Testing nine moments of two boson modes

The a are boson annihilation operators. Does any state have these means?
  (a) ⟨a₂⟩ = −0.2, ⟨a₁†a₁⟩ = 0.8, ⟨a₂†a₁⟩ = −0.2, ⟨a₂†a₂⟩ = 0.2, ⟨a₂†²a₁⟩ = 0, ⟨a₁†a₁a₂⟩ = 0.3, ⟨a₁†²a₁²⟩ = 0.1, ⟨a₁†a₂†a₁²⟩ = −0.2, ⟨a₁†a₂†a₁a₂⟩ = 0.3
  (b) ⟨a₂⟩ = 1.05, ⟨a₁†a₁⟩ = 0.9, ⟨a₂†a₁⟩ = −0.6, ⟨a₂†a₂⟩ = 1.05, ⟨a₂†²a₁⟩ = −0.4, ⟨a₁†a₁a₂⟩ = 0.3, ⟨a₁†²a₁²⟩ = 0.3, ⟨a₁†a₂†a₁²⟩ = −0.2, ⟨a₁†a₂†a₁a₂⟩ = 0.4
  (c) ⟨a₂⟩ = 0.1, ⟨a₁†a₁⟩ = 0.4, ⟨a₂†a₁⟩ = −0.95, ⟨a₂†a₂⟩ = 1.1, ⟨a₂†²a₁⟩ = 0.7, ⟨a₁†a₁a₂⟩ = 0.35, ⟨a₁†²a₁²⟩ = 0.3, ⟨a₁†a₂†a₁²⟩ = 0.5, ⟨a₁†a₂†a₁a₂⟩ = 0.05
  (d) ⟨a₂⟩ = 0, ⟨a₁†a₁⟩ = 0.9, ⟨a₂†a₁⟩ = 0.2, ⟨a₂†a₂⟩ = 0.5, ⟨a₂†²a₁⟩ = −0.8, ⟨a₁†a₁a₂⟩ = 0.3, ⟨a₁†²a₁²⟩ = 0.2, ⟨a₁†a₂†a₁²⟩ = 0.3, ⟨a₁†a₂†a₁a₂⟩ = 0.8

(a) For A = x₁ + x₂·a₂† + x₃·a₁†a₁ + x₄·a₁†a₂ with real x, every state has ⟨A†A⟩ = xᵀMx ≥ 0. Here Mᵢⱼ is the real part of ⟨Oᵢ†Oⱼ⟩, for the operators O in A. The given means are real, so the adjoint of each operator has the same mean:
  M₁₁ = 1; M₁₂ = ⟨a₂⟩; M₁₃ = ⟨a₁†a₁⟩; M₁₄ = ⟨a₂†a₁⟩
  M₂₂ = 1 + ⟨a₂†a₂⟩; M₂₃ = ⟨a₁†a₁a₂⟩; M₂₄ = ⟨a₂†²a₁⟩
  M₃₃ = ⟨a₁†a₁⟩ + ⟨a₁†²a₁²⟩; M₃₄ = ⟨a₂†a₁⟩ + ⟨a₁†a₂†a₁²⟩
  M₄₄ = ⟨a₂†a₂⟩ + ⟨a₁†a₂†a₁a₂⟩
With the given numbers, M = [[1, −0.2, 0.8, −0.2], [−0.2, 1.2, 0.3, 0], [0.8, 0.3, 0.9, −0.4], [−0.2, 0, −0.4, 0.5]]. No principal 2 × 2 minor is negative. Completing squares,
  10xᵀMx = (1/5)(−2x₁ − 4x₃ + 5x₄)² + (1/12)(−2x₁ + 12x₂ + 3x₃)² + (1/2020)(138x₁ + 101x₃)² − (170/303)x₁².

The squared forms are independent, so a negative coefficient makes xᵀMx negative for some x, and no state has these means. For example, A = 3 + a₂† − 2a₁†a₂ − 4a₁†a₁ demands 10 + 6⟨a₂⟩ + 4⟨a₂†a₁⟩ − 8⟨a₁†a₁⟩ + 5⟨a₂†a₂⟩ − 4⟨a₂†²a₁⟩ − 8⟨a₁†a₁a₂⟩ + 4⟨a₁†a₂†a₁a₂⟩ + 16⟨a₁†a₂†a₁²⟩ + 16⟨a₁†²a₁²⟩ ≥ 0, but 10 + 6·(−0.2) + 4·(−0.2) − 8·0.8 + 5·0.2 − 8·0.3 + 4·0.3 + 16·(−0.2) + 16·0.1 = −0.2.

(b) With the given numbers, M = [[1, 1.05, 0.9, −0.6], [1.05, 2.05, 0.3, −0.4], [0.9, 0.3, 1.2, −0.8], [−0.6, −0.4, −0.8, 1.45]]. Completing squares,
  20xᵀMx = (1/6)(9x₁ + 3x₂ + 12x₃ − 8x₄)² + (1/26)(13x₁ + 33x₂)² + (1/165)(−12x₂ + 55x₄)² − (2329/715)x₂².

No state has these means: A = 3 − a₂† − 2a₁†a₁ demands 10 − 6⟨a₂⟩ − 8⟨a₁†a₁⟩ + ⟨a₂†a₂⟩ + 4⟨a₁†a₁a₂⟩ + 4⟨a₁†²a₁²⟩ ≥ 0, but 10 − 6·1.05 − 8·0.9 + 1.05 + 4·0.3 + 4·0.3 = −0.05.

(c) With the given numbers, M = [[1, 0.1, 0.4, −0.95], [0.1, 2.1, 0.35, 0.7], [0.4, 0.35, 0.7, −0.45], [−0.95, 0.7, −0.45, 1.15]]. Completing squares,
  20xᵀMx = (1/14)(8x₁ + 7x₂ + 14x₃ − 9x₄)² + (1/154)(−4x₁ + 77x₂ + 37x₄)² + (1/49357)(−993x₁ + 641x₄)² − (20879/4487)x₁².

No state has these means: A = 1 − a₂† + 2a₁†a₂ + a₁†a₁ demands 2 − 2⟨a₂⟩ + 8⟨a₂†a₁⟩ + 3⟨a₁†a₁⟩ + 5⟨a₂†a₂⟩ − 4⟨a₂†²a₁⟩ − 2⟨a₁†a₁a₂⟩ + 4⟨a₁†a₂†a₁a₂⟩ + 4⟨a₁†a₂†a₁²⟩ + ⟨a₁†²a₁²⟩ ≥ 0, but 2 − 2·0.1 + 8·(−0.95) + 3·0.4 + 5·1.1 − 4·0.7 − 2·0.35 + 4·0.05 + 4·0.5 + 0.3 = −0.1.

(d) With the given numbers, M = [[1, 0, 0.9, 0.2], [0, 1.5, 0.3, −0.8], [0.9, 0.3, 1.1, 0.5], [0.2, −0.8, 0.5, 1.3]]. Completing squares,
  10xᵀMx = (1/10)(10x₁ + 9x₃ + 2x₄)² + (1/15)(15x₂ + 3x₃ − 8x₄)² + (1/230)(23x₃ + 48x₄)² − (581/345)x₄².

No state has these means: A = 3 + 2a₂† + 2a₁†a₂ − 4a₁†a₁ demands 13 + 12⟨a₂⟩ − 4⟨a₂†a₁⟩ − 8⟨a₁†a₁⟩ + 8⟨a₂†a₂⟩ + 8⟨a₂†²a₁⟩ − 16⟨a₁†a₁a₂⟩ + 4⟨a₁†a₂†a₁a₂⟩ − 16⟨a₁†a₂†a₁²⟩ + 16⟨a₁†²a₁²⟩ ≥ 0, but 13 − 4·0.2 − 8·0.9 + 8·0.5 + 8·(−0.8) − 16·0.3 + 4·0.8 − 16·0.3 + 16·0.2 = −0.6.